Density-matrix bounds for KO as its bond stretches, (7e, 8o)

The bond length is set to r = 2, 2.3, 2.8, 3.3, 3.9, 4.6 and 5.7 Å. At each point H is the Coulomb Hamiltonian of 7 electrons in the 8 natural orbitals of a ²A₁ CASSCF/def2-TZVP solution, with 10 inner orbitals (6 a₁, 2 b₁, 2 b₂) kept full. The orbitals are instead those of ²B₁ at 2.8, 3.3, 3.9, 4.6 and 5.7 Å. This finite model is defined by its integrals in double precision, and its lower bounds say nothing about the continuum.

Orbitals at 2.3 Å (C2v labels; outer means beyond the valence shells):
1 (a₁): O 2sσ
2 (b₁), 3 (b₂): O 2pπ
4 (a₁): O 2pσ
5 (b₁), 6 (b₂): outer O pπ
7 (a₁): outer O sσ
8 (a₁): outer O pσ

E(r) is H's lowest doublet eigenvalue, in millihartree (mEh) from −673.994 hartree. The correlation energy will mean its depth below Φ, the high-spin determinant of these orbitals with most weight in that state. How do the lower bounds hold up along this path, and what do they prove about its shape?

Energy bounds are rounded outwards (lower ones down, upper ones up). The gaps and percentages that follow come from the printed numbers.

⟨H⟩ is linear in the one- and two-electron density matrices (the moments), so its minimum under conditions that every state obeys is a lower bound, here certified in interval arithmetic. The minimizing moments are called the optimum. With annihilators a, occupations n = a†a and their total N, ⟨B†B⟩ ≥ 0 for any linear combination B of monomials aa (D), a†a† (Q) or a†a (G). For aaa (T1) or a†aa (T2), the three-electron terms cancel in ⟨B†B + BB†⟩ ≥ 0. With S_z = S = 1/2, the sum rules are ⟨X(N↑ − 4)⟩ = ⟨X(N↓ − 3)⟩ = ⟨XS₊⟩ = 0 for X = 1 or a†a.

Full CI gives the trial state Ψ, which is numerically exact, so the gaps below are the lower bounds' own slack.
r | state | natural occupations | weight of Φ | correlation energy | E ≤
2 Å | ²A₁ | 1.99 1.97 1.97 0.99 0.03 0.03 0.01 0.01 | 0.96 | 111 | −100.537
2.3 Å | ²A₁ | 1.99 1.97 1.97 0.99 0.03 0.03 0.01 0.01 | 0.96 | 113 | −113.385
2.8 Å | ²B₁ | 1.99 1.97 1.97 0.99 0.03 0.03 0.01 0.01 | 0.96 | 115 | −102.551
3.3 Å | ²B₁ | 1.99 1.97 1.97 0.99 0.03 0.03 0.01 0.01 | 0.96 | 117 | −78.819
3.9 Å | ²B₁ | 1.99 1.97 1.96 0.99 0.04 0.03 0.01 0.01 | 0.96 | 118 | −52.554
4.6 Å | ²B₁ | 1.99 1.97 1.96 0.99 0.04 0.03 0.01 0.01 | 0.96 | 118 | −27.902
5.7 Å | ²B₁ | 1.99 1.97 1.96 0.99 0.04 0.03 0.01 0.01 | 0.96 | 118 | 0.429

Lower bounds, with each gap as a share of the correlation energy:
r | DQ | DQG | DQG+T1 | DQG+T1+T2
2 Å | −738 (574%) | −111.69 (10%) | −105.29 (4.3%) | −100.856 (0.29%)
2.3 Å | −777 (587%) | −128.29 (13%) | −120.20 (6.0%) | −113.746 (0.32%)
2.8 Å | −780 (589%) | −117.26 (13%) | −109.47 (6.0%) | −102.933 (0.33%)
3.3 Å | −764 (586%) | −93.75 (13%) | −85.97 (6.1%) | −79.228 (0.35%)
3.9 Å | −740 (583%) | −67.73 (13%) | −59.90 (6.2%) | −52.976 (0.36%)
4.6 Å | −715 (582%) | −43.27 (13%) | −35.38 (6.3%) | −28.326 (0.36%)
5.7 Å | −687 (583%) | −15.15 (13%) | −7.17 (6.4%) | 0.001 (0.36%)
mean seconds | 0.7 | 1.1 | 2.4 | 18

Next is the DQG optimum, uncertified. An eigenvalue is the least value of a condition's mean square over B with coefficients of norm 1 (– if above −10⁻⁵). At 2.3 Å, 2.8 Å, 3.3 Å, 3.9 Å, 4.6 Å and 5.7 Å another doublet is so close that the optimum may resemble a mixture of states.
r | DQG gap | largest difference from Ψ's occupations | T1 eigenvalue | T2 eigenvalue | gap closed by T1
2 Å | 11.153 | 0.10 | −0.0054 | −0.0079 | 57%
2.3 Å | 14.905 | 0.36 | −0.0062 | −0.0095 | 54%
2.8 Å | 14.709 | 0.31 | −0.0061 | −0.0096 | 53%
3.3 Å | 14.931 | 0.32 | −0.0060 | −0.0096 | 52%
3.9 Å | 15.176 | 0.33 | −0.0059 | −0.0095 | 52%
4.6 Å | 15.368 | 0.35 | −0.0059 | −0.0095 | 51%
5.7 Å | 15.579 | 0.36 | −0.0059 | −0.0095 | 51%

At 2.3 Å, Ψ has the leading weights |22210000⟩ 0.961, |21111100⟩ 0.0077, |22010200⟩ 0.0048 (digits are occupations of that point's natural orbitals, in order). The DQG optimum violates T1, for example on orbitals 2, 3 [O 2pπ] and 4 [O 2pσ]. For B = a₄↓a₃↓a₂↓ (braces are anticommutators), {B†, B} = n₂↓n₃↓n₄↓ + (1−n₂↓)(1−n₃↓)(1−n₄↓) = 1 − n₂↓ − n₃↓ − n₄↓ + n₂↓n₃↓ + n₂↓n₄↓ + n₃↓n₄↓ has the mean 0.002 in Ψ, but −0.003 in that optimum. Alone, this inequality gives E ≥ −128.03, closing 1.7% of the gap.

That optimum also violates T2, for example on orbitals 1 [O 2sσ] and 7 [outer O sσ]. For B = a†₁↑a₇↓a₁↓, {B†, B} = (1−n₁↑)n₁↓n₇↓ + n₁↑(1−n₁↓)(1−n₇↓) = n₁↑ − n₁↑n₁↓ − n₁↑n₇↓ + n₁↓n₇↓ has the mean 0.002 in Ψ, but −0.002 in that optimum. Alone, this inequality gives E ≥ −128.08, closing 1.4% of the gap.

At 5.7 Å, where the DQG gap is largest in mEh, Ψ has the leading weights |22210000⟩ 0.955, |22012000⟩ 0.0090, |21111100⟩ 0.0084. The DQG optimum violates T1, for example on orbitals 2 [O 2pπ], 3 [O 2pσ] and 4 [O 2pπ]. For B = a₄↓a₃↓a₂↓, {B†, B} = n₂↓n₃↓n₄↓ + (1−n₂↓)(1−n₃↓)(1−n₄↓) = 1 − n₂↓ − n₃↓ − n₄↓ + n₂↓n₃↓ + n₂↓n₄↓ + n₃↓n₄↓ has the mean 0.003 in Ψ, but −0.003 in that optimum. Alone, this inequality gives E ≥ −14.97, closing 1.2% of the gap.

That optimum also violates T2, for example on orbitals 3 [O 2pσ], 4 [O 2pπ] and 5 [partly outer O pσ]. For B = a†₄↓a₅↑a₃↑, {B†, B} = n₃↑(1−n₄↓)n₅↑ + (1−n₃↑)n₄↓(1−n₅↑) = n₄↓ − n₃↑n₄↓ + n₃↑n₅↑ − n₄↓n₅↑ has the mean 0.001 in Ψ, but −0.003 in that optimum. Alone, this inequality gains next to nothing.

One point's lower bound and another's upper bound enclose E(5.7 Å) − E(2.3 Å), which the trial energies put at 113.814.
conditions | at least | at most | width over that
DQG | −15.15 − (−113.385) = 98.235 | 0.429 − (−128.29) = 128.719 | 27%
DQG+T1 | −7.17 − (−113.385) = 106.215 | 0.429 − (−120.20) = 120.629 | 13%
DQG+T1+T2 | 0.001 − (−113.385) = 113.386 | 0.429 − (−113.746) = 114.175 | 0.69%
DQG+T1 proves that 2.3 Å is the lowest of these points in this orbital space, whereas DQG cannot rule out 2.8 Å.